A waveguide of width 2 with three bulges

x | 0 | 2 | 3 | 9 | 10 | 16 | 17 | 19 | 20 | 24
ceiling | 2 | 0 | 3 | 3 | 1 | 3 | 4 | 3 | 2 | 0
floor | 0 | −1 | 0 | 0 | −1 | −1 | 0 | 1 | −1 | −2

Two hard walls run straight between these heights, and level beyond them. Bound the eigenvalues λₙ of −∇² below the continuum.

Bounds are rounded outwards (lower ones down, upper ones up), and all levels with the potential V are rounded down. Gaps and percentages come from the printed numbers.

The continuum's edge is π²/4 = 2.467401. A cross-section of width w costs at least V = π²/w², so the lowest level of −f″ + Vf is a lower bound. Trial states f(x) times the local transverse ground state instead see W = V + (π²(a² + ab + b²)/3 + (a − b)²/4)/w², where a and b are the floor's and ceiling's slopes. So every level of −f″ + Wf is an upper bound (Born–Huang).

x | w | a, b | Ww²
0 to 2 | 2 to 1 | −1/2, −1 | 19π²/12 + 1/16 = 15.69
2 to 3 | 1 to 3 | 1, 3 | 16π²/3 + 1 = 53.64
3 to 9 | 3 | 0, 0 | π² = 9.870
9 to 10 | 3 to 2 | −1, −2 | 10π²/3 + 1/4 = 33.15
10 to 16 | 2 to 4 | 0, 1/3 | 28π²/27 + 1/36 = 10.26
16 to 17 | 4 | 1, 1 | 2π² = 19.74
17 to 19 | 4 to 2 | 1/2, −1/2 | 13π²/12 + 1/4 = 10.94
19 to 20 | 2 to 3 | −2, −1 | 10π²/3 + 1/4 = 33.15
20 to 24 | 3 to 2 | −1/4, −1/2 | 55π²/48 + 1/64 = 11.32

At the energy edge − κ², the solution that decays on the left starts with f′/f = κ. By Sturm, a level lies lower exactly if f has a node or ends with f′/f < −κ. In unit steps, integrate with each step's least V at κ = 1.3, and with its largest W at κ = 1.1. The integration carries unrounded values.

to x | w there | least V | f′/f | largest W | f′/f
1 | 3/2 | 2.467 | 1.300 | 6.973 | 2.376
2 | 1 | 4.386 | 1.884 | 15.689 | 3.798
3 | 3 | 1.097 | 0.803 | 53.638 | 7.2
4 | 3 | 1.097 | 0.632 | 1.097 | 0.817
5 | 3 | 1.097 | 0.586 | 1.097 | 0.347
6 | 3 | 1.097 | 0.572 | 1.097 | 0.130
7 | 3 | 1.097 | 0.567 | 1.097 | −0.036
8 | 3 | 1.097 | 0.566 | 1.097 | −0.214
9 | 3 | 1.097 | 0.565 | 1.097 | −0.495
10 | 2 | 1.097 | 0.565 | 8.287 | 2.613
11 | 7/3 | 1.813 | 0.944 | 2.566 | 1.238
12 | 8/3 | 1.388 | 0.813 | 1.885 | 0.867
13 | 3 | 1.097 | 0.635 | 1.443 | 0.574
14 | 10/3 | 0.888 | 0.460 | 1.140 | 0.283
15 | 11/3 | 0.734 | 0.284 | 0.924 | −0.071
16 | 4 | 0.617 | 0.088 | 0.763 | −0.729
17 | 4 | 0.617 | −0.075 | 1.234 | −2.840
18 | 3 | 0.617 | −0.266 | 1.216 | node
19 | 2 | 1.097 | 0.030 | 2.736 | –
20 | 3 | 1.097 | 0.311 | 8.287 | –
21 | 11/4 | 1.097 | 0.468 | 1.497 | –
22 | 5/2 | 1.305 | 0.656 | 1.812 | –
23 | 9/4 | 1.579 | 0.851 | 2.237 | –
24 | 2 | 1.950 | 1.053 | 2.831 | –

The first ends above −1.3 with no node, so no level is below 0.7774. The second has a node, so λ₁ ≤ 1.258. These and finer steps give these levels, where with V only the first is a bound:

step | levels with V | with W
1 | 0.8192, 1.188, 1.225, 1.458, 1.546, 1.834, 2.038, 2.282 | 1.181, 1.330, 1.826, 2.025, 2.348
1/4 | 0.8824, 1.226, 1.368, 1.588, 1.642, 1.977, 2.228, 2.4143 | 1.099, 1.307, 1.667, 1.932, 2.156, 2.255
1/32 | 0.9023, 1.235, 1.413, 1.628, 1.677, 2.024, 2.287, 2.4498 | 1.078, 1.303, 1.627, 1.913, 2.106, 2.203

Cutting off a lead 1.5 widths down with a Robin wall of coefficient κ leaves a tail that costs at least its threshold minus κ². So λₙ is at least the smaller of that and the cut region's n-th level, which finite elements bound by Lehmann–Goerisch. The same functions, with tails that decay at the rate κ, give upper bounds. Binding is the edge minus the upper bound.

n | κ | lower | upper | binding/edge | gap/binding
1 | 1.199 | 1.02912 | 1.02913 | 58.3% | 0.00070%
2 | 1.084 | 1.29197 | 1.29198 | 47.6% | 0.00085%
3 | 0.971 | 1.52430 | 1.52431 | 38.2% | 0.0011%
4 | 0.7725 | 1.87043 | 1.87045 | 24.2% | 0.0034%
5 | 0.6472 | 2.04832 | 2.04833 | 17.0% | 0.0024%
6 | 0.6168 | 2.08679 | 2.08680 | 15.4% | 0.0026%

Neumann cuts at x = 0 and 24 leave level 7 at or above 2.707, so exactly six levels lie below the edge. Of the binding energies of the first six, in steps of 1/32, V gives 109%, 105%, 112%, 141%, 189% and 117%, and W gives 97%, 99%, 89%, 93%, 86% and 69%. The stepped V also has two spurious levels.